Quantum energy of scalar vibrations on the hexagonal close-packed lattice with two types of bond at T = 1/10

The infinite hexagonal close-packed lattice has sites A and B in each cell (r₁,r₂,r₃). With a bare letter meaning cell 0, the bonds of type 1 are the translates of A–A(1,0,0), A–A(0,1,0), A–A(1,−1,0), A–B, A–B(1,0,0), A–B(0,1,0), A–B(0,0,−1), A–B(1,0,−1) and A–B(0,1,−1); those of type 2 are the translates of B–B(1,0,0), B–B(0,1,0) and B–B(1,−1,0). Each site has one displacement u, with mass 1. Bonds have energy ½κ(u − u′)², with κ = 2 on type 1 and 1 on type 2. With ħ and Boltzmann's constant 1, bound W, the excess of the quantum over the classical mean energy per mode.

Bounds are rounded outwards (lower ones down, upper ones up), and the gaps between them come from the printed numbers.

W is the mean of g = T(y coth y − 1), y = 5√x, over the eigenvalues x = ω² of D, the matrix of force constants. As a sum of 2Tx/(x + ν²) over Matsubara frequencies ν, g(x) has derivatives of alternating sign. The absolute entries of D map the site weights (3, 2) to (132, 84), at most 44 times as much, so x ≤ 44.

Summing the squares in a row of Dᵏ gives the diagonal of D²ᵏ.
At A, D²: 24² + 12×2² = 624; D⁴: 624² + 6×80² + 6×72² + 8×12² + 6×8² + 12×6² + 18×4² = 461136.
At B, D²: 18² + 6×2² + 6×1² = 354; D⁴: 354² + 6×72² + 6×26² + 8×12² + 12×6² + 12×4² + 6×2² + 6×1² = 162282.

For k = 0, 1, …, the moments mₖ = ⟨xᵏ⟩ begin 1, 21, 489, 12096, 311709, 8269686, 224069880, 6165882576. The means of (44 − x)xᵏ begin 23, 435, 9420, 220515, 5445510, 139796304.

A Gauss, Radau or Lobatto rule replaces the spectrum by a few weighted nodes with the same moments up to order K, fixing none, one or both ends of x's range as nodes. The others are the roots of a polynomial that is orthogonal under the weight which vanishes at those ends. The rule integrates a Hermite interpolant of g, whose remainder has one sign, so rules with a node at 0 give lower bounds and the others upper bounds.
K = 1: Lobatto gives (23/44) g(0) + (21/44) g(44), so W ≥ 1.535.
   Gauss gives g(21), so W ≤ 2.192.
K = 2: Radau gives (16/163) g(0) + (147/163) g(163/7), so W ≥ 2.085.
   Radau gives (529/577) g(435/23) + (48/577) g(44) ≈ 1.902 + 0.268, so W ≤ 2.170.
K = 3: Lobatto gives 0.06619 g(0) + 0.89898 g(628/29) + (331/9504) g(44) ≈ 0 + 2.0018 + 0.1120, so W ≥ 2.113.
   Gauss, from the roots of 16x² − 609x + 4965, gives 0.3633 g(11.83) + 0.6367 g(26.23) ≈ 0.5885 + 1.5668, so W ≤ 2.156.
K = 4: Radau, from the roots of 331x² − 14021x + 135833, gives 0.02393 g(0) + 0.46157 g(14.998) + 0.51450 g(27.361) ≈ 0 + 0.8476 + 1.2942, so W ≥ 2.141.
   Radau, from the roots of 1829x² − 64943x + 479175, gives 0.2884 g(10.46) + 0.70324 g(25.048) + 0.008389 g(44) ≈ 0.4375 + 1.6895 + 0.0270, so W ≤ 2.154.
K = 5: Lobatto, from the roots of 31945x² − 1295758x + 11865951, gives 0.01951 g(0) + 0.40568 g(13.967) + 0.57213 g(26.596) + 0.002676 g(44) ≈ 0 + 0.71749 + 1.41806 + 0.00861, so W ≥ 2.1441.
   Gauss, from the roots of 3251x³ − 169389x² + 2539870x − 9830145, gives 0.097162 g(5.9846) + 0.49033 g(17.913) + 0.41251 g(28.206) ≈ 0.1091 + 0.9886 + 1.0542, so W ≤ 2.1519.

Gaps are relative to the last row's midpoint, W ≈ 2.15, and some odd K are skipped.
K | W ≥ | W ≤ | gap/W
6 | 2.1485 | 2.1517 | 0.15%
7 | 2.1490 | 2.1513 | 0.11%
8 | 2.1500 | 2.1513 | 0.060%
10 | 2.15056 | 2.15105 | 0.023%
12 | 2.15075 | 2.15099 | 0.011%
14 | 2.15083 | 2.15096 | 0.0060%
16 | 2.150877 | 2.150942 | 0.0030%
These rules and 16 exact moments took 0.1 s. The Wigner–Kirkwood series begins 35/2 − 4075/6 + 40000 − 324696875/126 ≈ −2.538×10⁶, with growing terms. At K = 8, knowing only x ≤ 88 gives W ≤ 2.1513, and having no ceiling W ≤ 2.1513, which multiply the gap by 1.0 and 1.0.

Taking diagonal elements on B alone, with moments 1, 18, 354, 7392, 162282, 3725244, …, bounds its kinetic energy per coordinate: 1.045157 ≤ ⟨p²/2m⟩ ≤ 1.045190, where classically it is 1/20.